Two-photon Rabi model: bounds on ⟨σz⟩

A doublet (σz = ±1, σ₊ = σ₋† = |↑⟩⟨↓|) couples to an untruncated oscillator a. In units of a's quantum,
H = a†a + 1.5σz + 0.2(a² + a†²)(σ₊ + σ₋).
Enclose ⟨σz⟩ in the lowest of the states that H connects to |1,↓⟩ (one quantum).

Bounds are rounded outwards (lower ones down, upper ones up), and pivots are rounded down. Widths come from the printed numbers.

a²σ₊ annihilates |1,↓⟩, and a†²σ₊ and a†²σ₋ alternately generate |1,↓⟩, |3,↑⟩, |5,↓⟩, |7,↑⟩, |9,↓⟩, …. In this chain d(n) = ⟨n|H|n⟩ and β(n) = ⟨n−1|H|n⟩², counting sites from 0.
|4j+1,↓⟩: d(2j) = (4j+1) − 1.5 = 4j − 0.5, β(2j) = 0.04(4j+1)(4j).
|4j+3,↑⟩: d(2j+1) = (4j+3) + 1.5 = 4j + 4.5, β(2j+1) = 0.04(4j+3)(4j+2).
Thus d = −0.5, 4.5, 3.5, 8.5, 7.5, 12.5, 11.5, 16.5, … and β = 0, 0.24, 0.8, 1.68, 2.88, 4.4, 6.24, 8.4, ….

The lowest state is a trial state for H + εσz, whose lowest level therefore obeys E(ε) ≤ E(0) + ε⟨σz⟩. So E(0) is needed from above, and E(±ε) from below. The state ψ = (50, −5, 1) has Σψ² = 2526 and Σdψ² = −1250 + 112.5 + 3.5 = −1134, and the links subtract 2(250√0.24 + 5√0.8) ≥ 253.89, so ⟨H⟩ ≤ (−1134 − 253.89)/2526 ≤ −0.5494. Its own value of σz, (−2500 + 25 − 1)/2526 ≈ −0.980, is no bound.

For ε = 0.05, d(2j) = 4j − 0.55 and d(2j+1) = 4j + 4.55. For any weight q > 0, a link can lower the energy by at most qψ(n)² + (β/q)ψ(n−1)², by a completed square. So H ≥ diag R, with R(n) = d(n) − q(n) − β(n+1)/q(n+1) and q(0) = 0. The weights q(2j) = 0.64(4j+1) and q(2j+1) = 0.64(4j+3) give, for n ≥ 1,
R(2j) = 4j − 0.55 − 0.64(4j+1) − 0.0625(4j+2) = 1.19j − 1.315,
R(2j+1) = 4j + 4.55 − 0.64(4j+3) − 0.0625(4j+4) = 1.19j + 2.38.
Beyond site 3, R(n) ≥ R(4) = 1.065 ≥ x = −0.5987, so there the pivots of H − x, eliminated inwards by p(n) = d(n) − x − β(n+1)/p(n+1), are at least q(n). From q(4) = 5.76, rounding down:
p(3): 9.1487 − 2.88/5.76 → 8.6487
p(2): 4.0487 − 1.68/8.6487 → 3.8544
p(1): 5.1487 − 0.8/3.8544 → 4.9411
p(0): 0.0487 − 0.24/4.9411 → 0.0001
All are positive, so E(0.05) ≥ −0.5987.

For ε = −0.05, d(2j) = 4j − 0.45 and d(2j+1) = 4j + 4.45. The same q gives R(2j) = 1.19j − 1.215 and R(2j+1) = 1.19j + 2.28. Beyond site 3, R(n) ≥ R(4) = 1.165 ≥ x = −0.5008, and from q(4) = 5.76:
p(3): 8.9508 − 2.88/5.76 → 8.4508
p(2): 4.0508 − 1.68/8.4508 → 3.852
p(1): 4.9508 − 0.8/3.852 → 4.7431
p(0): 0.0508 − 0.24/4.7431 → 0.0002
So E(−0.05) ≥ −0.5008.

Hence ⟨σz⟩ ≥ (−0.5987 + 0.5494)/0.05 = −0.986 and ⟨σz⟩ ≤ (−0.5494 + 0.5008)/0.05 = −0.972. With more digits in the energies:
last site kept | ε | lower | upper | width/range of σz
1 | ±0.1 | −1.005 | −0.953 | 0.026
1 | ±0.01 | −1.23 | −0.73 | 0.25
1 | ±0.001 | −3.44 | 1.48 | 2.5
3 | ±0.1 | −0.9806 | −0.9788 | 9.0e-4
3 | ±0.01 | −0.9804 | −0.9790 | 7.0e-4
3 | ±0.001 | −0.986 | −0.973 | 0.0065
6 | ±0.1 | −0.9806 | −0.9788 | 9.0e-4
6 | ±0.01 | −0.97981 | −0.97963 | 9.0e-5
6 | ±0.001 | −0.979731 | −0.979712 | 9.5e-6

The curvature −E″(0) ≈ 0.016 adds about 0.016|ε| to the width at small ε, while errors in the energies are divided by |ε|. From the row with last site 6 and ε = ±0.001, −0.979731 ≤ ⟨σz⟩ ≤ −0.979712.